Two-electron density-matrix bounds for HMgAsH₂, (8e, 9o)

The model geometry is Cs, with these bond lengths in Å: Mg–As 2.56; Mg–H1 1.72; As–H2, As–H3 1.52. Angles: As–Mg–H1 180°, H2–As–Mg 88°, H2–As–H3 92°. H is the Coulomb Hamiltonian of 8 electrons in the 9 natural orbitals of a ¹A′ CASSCF/cc-pVDZ solution, with 20 inner orbitals (15 a′, 5 a″) kept full. This finite model is defined by its integrals in double precision, and its lower bounds say nothing about the continuum.

Orbitals (Cs labels; main atomic weights; outer means beyond the valence shells):
1 (a′): σ(Mg–As, As–H); As 4s 69%, H2/H3 1s 20%
2 (a′): σ(Mg–As, As–H); As 4p 64%, H2/H3 1s 26%
3 (a″): σ(As–H); H2/H3 1s 53%, As 4p 46%
4 (a′): on As; As 4p 75%, As 4s 13%
5 (a″): σ*(As–H); As 4p 53%, H2/H3 1s 45%
6 (a′): σ*(As–H); As 4p 33%, H2/H3 1s 33%, non-valence 10%
7 (a′): partly outer
8 (a″): outer As d
9 (a′): partly outer

The determinant Φ with occupations |222200000⟩ lies at −2435.5148 hartree. E is H's lowest singlet eigenvalue, in millihartree (mEh) from there, and −E will be called the correlation energy. How closely does each positivity condition bound E, and what does it forbid?

Energy bounds are rounded outwards (lower ones down, upper ones up). The gaps and percentages that follow come from the printed numbers, and are rounded down where marked ≥.

⟨H⟩ is linear in the one- and two-electron density matrices (the moments), so its minimum under conditions that every state obeys is a lower bound, here certified in interval arithmetic. The minimizing moments are called the optimum. With annihilators a, occupations n = a†a and their total N, ⟨B†B⟩ ≥ 0 for any linear combination B of monomials aa (D), a†a† (Q) or a†a (G). For aaa (T1) or a†aa (T2), the three-electron terms cancel in ⟨B†B + BB†⟩ ≥ 0. The moments are spin-invariant, and obey the sum rules ⟨X(N − 8)⟩ = ⟨XS_z⟩ = 0 for X = 1 or a†a. So the 8 electrons form 10 singlet and 18 triplet pairs, and the 10 holes 15 and 30. The 918 distinct moments fill blocks of these sizes.
operators | A′ | A″
D, Q, spin 0 | 27 | 18
D, Q, spin 1 | 18 | 18
G, spin 0 | 45 | 36
G, spin 1 | 45 | 36
T1, spin 1/2 | 124 | 116
T1, spin 3/2 | 38 | 46
T2, spin 1/2 | 378 | 351
T2, spin 3/2 | 162 | 162

H couples Φ by V = 85 mEh to a function with occupations |211211000⟩ that lies Δ = 1012 above it, so those two alone reach about Δ/2 − √(V² + Δ²/4) = −7.1. Full CI (2,688 ¹A′ functions) gives a state Ψ with the leading weights |222200000⟩ 0.939, |211211000⟩ 0.0069, |220220000⟩ 0.0054, |222002000⟩ 0.0035, |212101100⟩ 0.0028, |222000200⟩ 0.0027 and occupations 1.991, 1.965, 1.963, 1.957, 0.040, 0.038, 0.018, 0.015, 0.014. Ψ proves E ≤ −75.550 and is numerically exact, so a lower bound's gap to that is its own slack. Among cheaper upper bounds, CISD (123 functions) gives −72.0, CISDT (545 functions) gives −73.0 and CISDTQ (1,401 functions) gives −75.493.

In the ladder, Pauli caps each spin orbital at one electron. An eigenvalue is the least value of a condition's mean square over B with coefficients of norm 1, and the last column has those below −10⁻⁵ of the next two conditions, at each optimum.
conditions | E ≥ | gap | gap over −E | seconds | eigenvalues
D | −3005 | 2929.45 | 3877% | 0.6 | Q −2.8, G −11
D+Pauli | −1973 | 1897.45 | 2512% | 0.6 | Q −1.0, G −4.5
DQ | −343 | 267.45 | 354% | 0.5 | G −0.68, T1 −0.21
DG | −103.7 | 28.15 | 37% | 0.7 | Q −0.038, T1 −0.035
DQG | −97.3 | 21.75 | 29% | 0.7 | T1 −0.010, T2 −0.017
DQG+T1 | −83.07 | 7.52 | 10% | 1.7 | T2 −0.0039
DQG+T2 | −75.946 | 0.396 | 0.52% | 15 | –
DQG+T1+T2 | −75.946 | 0.396 | 0.52% | 13 | –

D alone lets orbital 3 [σ(As–H)] hold 3.68 electrons, and Pauli closes 35% of the D gap.

The D+Pauli optimum violates Q, for example on orbitals 2 [σ(Mg–As, As–H)] and 3 [σ(As–H)]. For B = a†₂↑a†₃↑, B†B = (1−n₂↑)(1−n₃↑) = 1 − n₂↑ − n₃↑ + n₂↑n₃↑ has the mean 0.001 in Ψ, but −0.629 in that optimum. In all, Q closes 86% of the D+Pauli gap. Imposing this inequality alone gives E ≥ −1963, or 0.6% of the gain from Q. All of Q on these 2 orbitals gives E ≥ −1955, or 1.1% of that gain.

The DQ optimum violates G, for example on orbitals 2 [σ(Mg–As, As–H)] and 4 [on As]. Take B₁ = a†₄↓a₂↓ and B₂ = a†₂↑a₄↑.
rounded mean of | Ψ | DQ
B₁†B₁ = n₂↓(1−n₄↓) = n₂↓ − n₂↓n₄↓ | 0.019 | −0.012
B₂†B₂ = (1−n₂↑)n₄↑ = n₄↑ − n₂↑n₄↑ | 0.015 | −0.018
B₁†B₂ = a†₂↓a₄↓a†₂↑a₄↑ = a†₂↑a†₂↓a₄↓a₄↑ | 0.005 | 0.073
The last column's −0.018 for B₂ is already impossible, and the cross term makes it worse. For B = B₁ − B₂, ⟨B†B⟩ = −0.012 − 0.018 − 2×0.073 = −0.176, against 0.024 in Ψ. In all, G closes 92% of the DQ gap. Imposing this 2×2 block alone gives E ≥ −339, or 1.6% of the gain from G. All of G on these 2 orbitals gives E ≥ −337, or 2.4% of that gain.

The DG optimum violates Q, for example on orbitals 2 [σ(Mg–As, As–H)], 3 [σ(As–H)] and 5 [σ*(As–H)]. Take B₁ = a†₅↑a†₅↓, B₂ = a†₃↑a†₃↓ and B₃ = a†₂↑a†₂↓.
rounded mean of | Ψ | DG
B₁†B₁ = (1−n₅↑)(1−n₅↓) = 1 − n₅↑ − n₅↓ + n₅↑n₅↓ | 0.9707 | 0.9693
B₂†B₂ = (1−n₃↑)(1−n₃↓) = 1 − n₃↑ − n₃↓ + n₃↑n₃↓ | 0.0094 | 0.0117
B₃†B₃ = (1−n₂↑)(1−n₂↓) = 1 − n₂↑ − n₂↓ + n₂↑n₂↓ | 0.0068 | 0.0068
B₁†B₂ = a₅↓a₅↑a†₃↑a†₃↓ = a†₃↑a†₃↓a₅↓a₅↑ | −0.0735 | −0.0936
B₁†B₃ = a₅↓a₅↑a†₂↑a†₂↓ = a†₂↑a†₂↓a₅↓a₅↑ | −0.0446 | −0.0486
B₂†B₃ = a₃↓a₃↑a†₂↑a†₂↓ = a†₂↑a†₂↓a₃↓a₃↑ | 0.0062 | −0.0035
For B = B₁ + 5B₂ + 5B₃, the last column gives ⟨B†B⟩ = 0.9693 + 25×0.0117 + 25×0.0068 − 10×0.0936 − 10×0.0486 − 50×0.0035 = −0.1652, against 0.5047 in Ψ. In all, Q closes 23% of the DG gap. Imposing this 3×3 block alone gains next to nothing. All of Q on these 3 orbitals gains next to nothing.

The DQG optimum violates T1, for example on orbitals 2 [σ(Mg–As, As–H)], 3 [σ(As–H)], 5, 6 [σ*(As–H)] and 8 [outer As d]. Take B₁ = a₈↑a₆↑a₂↑ and B₂ = a₈↑a₅↑a₃↑ (braces are anticommutators).
rounded mean of | Ψ | DQG
{B₁†, B₁} = n₂↑n₆↑n₈↑ + (1−n₂↑)(1−n₆↑)(1−n₈↑) = 1 − n₂↑ − n₆↑ − n₈↑ + n₂↑n₆↑ + n₂↑n₈↑ + n₆↑n₈↑ | 0.0094 | 0.0092
{B₂†, B₂} = n₃↑n₅↑n₈↑ + (1−n₃↑)(1−n₅↑)(1−n₈↑) | 0.0070 | 0.0008
{B₁†, B₂} = [n₈↑ + (1−n₈↑)]a†₂↑a†₆↑a₅↑a₃↑ = a†₂↑a†₆↑a₅↑a₃↑ | 0.0052 | 0.0047
In the last column the cross term's size exceeds the Cauchy–Schwarz limit √(0.0092×0.0008) = 0.0027. For B = B₁ − 2B₂, ⟨B†B + BB†⟩ = 0.0092 + 4×0.0008 − 4×0.0047 = −0.0064, against 0.0166 in Ψ. In all, T1 closes 65% of the DQG gap. Imposing this 2×2 block alone gains next to nothing. All of T1 on these 5 orbitals gains next to nothing.

The DQG optimum violates T2, for example on orbitals 1 [σ(Mg–As, As–H)], 3 [σ(As–H)] and 7 [partly outer]. Take B₁ = a†₁↓a₇↓a₃↑ and B₂ = a†₃↓a₇↓a₁↑.
rounded mean of | Ψ | DQG
{B₁†, B₁} = (1−n₁↓)n₃↑n₇↓ + n₁↓(1−n₃↑)(1−n₇↓) = n₁↓ − n₁↓n₃↑ − n₁↓n₇↓ + n₃↑n₇↓ | 0.0171 | 0.0153
{B₂†, B₂} = n₁↑(1−n₃↓)n₇↓ + (1−n₁↑)n₃↓(1−n₇↓) | 0.0042 | 0.0000
{B₁†, B₂} = −[n₇↓ + (1−n₇↓)]a†₃↑a†₃↓a₁↓a₁↑ = −a†₃↑a†₃↓a₁↓a₁↑ | −0.0032 | −0.0046
In the last column B₂ has a mean square of about zero, which by Cauchy–Schwarz leaves no room for such a cross term. For B = B₁ + 3B₂, ⟨B†B + BB†⟩ = 0.0153 + 9×0.0000 − 6×0.0046 = −0.0123, against 0.0357 in Ψ. In all, T2 closes 98% of the DQG gap. Imposing this 2×2 block alone gains next to nothing. All of T2 on these 3 orbitals gains next to nothing.

T2 closes 95% of the DQG+T1 gap. Its eigenvalue −0.0039 at that optimum belongs to B = 0.23 a†₂↓a₃↓a₃↑ − 0.19 n₅↑a₂↑ − 0.19 a†₁↓a₃↓a₃↑ − 0.19 a†₆↑a₉↑a₂↑ + 0.17 a†₅↑a₉↑a₃↑ + …

The optima's moments, here and above, are uncertified. In this selection, n with no arrow counts both spins, and S is an orbital's spin.
rounded mean of | Ψ | DQG+T1+T2 | DQG+T1 | DQG | DQ
n₁ | 1.991 | 1.991 | 1.988 | 1.978 | 1.898
n₂ | 1.965 | 1.964 | 1.959 | 1.955 | 1.790
n₃ | 1.963 | 1.962 | 1.960 | 1.957 | 1.784
n₄ | 1.957 | 1.956 | 1.950 | 1.946 | 1.779
n₅ | 0.040 | 0.041 | 0.048 | 0.047 | 0.214
n₆ | 0.038 | 0.038 | 0.042 | 0.048 | 0.206
n₇ | 0.018 | 0.018 | 0.020 | 0.024 | 0.131
n₈ | 0.015 | 0.015 | 0.017 | 0.023 | 0.096
n₉ | 0.014 | 0.014 | 0.016 | 0.021 | 0.101
a†₅↑a†₅↓a₃↓a₃↑ | −0.074 | −0.074 | −0.078 | −0.084 | −0.256
a†₆↑a†₆↓a₄↓a₄↑ | −0.059 | −0.059 | −0.061 | −0.068 | −0.199
a†₇↑a†₇↓a₄↓a₄↑ | −0.053 | −0.053 | −0.059 | −0.065 | −0.193
S₂·S₃ | −0.007 | −0.007 | −0.006 | −0.006 | −0.061
S₅·S₆ | −0.007 | −0.007 | −0.006 | −0.005 | −0.066

So −75.946 ≤ E ≤ −75.550. CISD provably holds at least 72.0/97.3 ≥ 73.9% of the correlation energy by DQG, and 72.0/75.946 ≥ 94.8% by DQG+T1+T2.